Hydrogen in a spherical cavity with a Robin wall: local-energy bounds

In atomic units, H = −½∇² − 1/r acts in the 3D continuum region r < 4, with ∂ψ/∂r = −½ψ at r = 4. Bound E, the second level with ℓ = 0, from both sides. Levels are counted within that sector.

Bounds are rounded outwards (lower ones down, upper ones up). Gaps come from the printed numbers.

Put r = 4x and write the radial function as f(x). On 0 < x < 1,
  Hf = [−x f″ − 2f′ − 8f]/(32x).
The boundary condition is f′(1) = −2f(1). Any such f with one simple node and a bounded local energy e = Hf/f is the second eigenfunction of H − e, with eigenvalue 0, so E lies between the extremes of e. The node is put at x = 13/29. For e to stay finite, f needs f′(0) = −4f(0) (the cusp) and f″(13/29) = −(58/13)f′(13/29).

The simplest choice is f = 10209459 − 40837836x + 51958322x² − 28925644x³ + 6481587x⁴ = (13 − 29x)(785343 − 1389453x + 897245x² − 223503x³). Then e = (287553 − 676975x + 447006x²)/(6282744 − 11115624x + 7177960x² − 1788024x³), which is least near x = 0.66 and greatest at x = 1, so 0.0227 ≤ E ≤ 0.1034.

Degree 5 allows:
  f = (13 − 29x)(65065 − 115115x + 76680x² − 24275x³ + 3277x⁴) = 845845 − 3383380x + 4335175x² − 2539295x³ + 746576x⁴ − 95033x⁵,
  f′ = −3383380 + 8670350x − 7617885x² + 2986304x³ − 475165x⁴,
  f″ = 8670350 − 15235770x + 8958912x² − 1900660x³,
  32x·Hf = 1055990x − 4209860x² + 5382840x³ − 3121618x⁴ + 760264x⁵,
  e = (40615 − 71315x + 47945x² − 13108x³)/(1041040 − 1841840x + 1226880x² − 388400x³ + 52432x⁴).
Expand both polynomials in x^j(1 − x)^(4 − j):
j | numerator | denominator | ratio
0 | 40615 | 1041040 | 0.03901
1 | 91145 | 2322320 | 0.03925
2 | 77690 | 1947600 | 0.03989
3 | 31297 | 704000 | 0.04446
4 | 4137 | 90112 | 0.04591
The denominators are positive, so f has no other zero and e is a weighted mean of the ratios. Rows 0 and 4 prove 0.03901 ≤ E ≤ 0.04591.

The next level in the sector is Δ ≈ 1.10 higher. Polynomials that share a numerical solution's node, near x = 0.4475, are fitted to flatten e about its energy. Checked exactly, they give:
degree | lower | upper | gap/Δ | seconds
6 | 0.04226 | 0.04239 | 1.2e-4 | 0.01
8 | 0.042334957 | 0.042334995 | 3.5e-8 | 0.02

At E ≈ 0.04233 the eigenfunction's series begins 1 − 4x + 5.11x² − 2.95x³ + 0.835x⁴ − 0.0894x⁵, and f/845845 begins 1 − 4x + 5.13x² − 3.00x³ + 0.883x⁴ − 0.112x⁵. The printed f of degree 5 has ⟨r⟩ ≈ 2.652, against 2.653 for the eigenfunction (both uncertified). Its bounds are 0.0063 Δ apart, while its mean energy is only 3.7e-8 Δ below E (from unrounded values). With the node held at 13/29, the fit of degree 8 gives only 0.0386 ≤ E ≤ 0.0436, a gap of 0.0045 Δ.

Local-energy bounds on the same level as the outer wall moves:
outer wall's r | lower | upper
2.8 | 0.4231 | 0.4232
3.6 | 0.1175 | 0.1176
4 | 0.0423 | 0.0424
5.2 | −0.0640 | −0.0639
The level crosses zero between r = 4 and 5.2.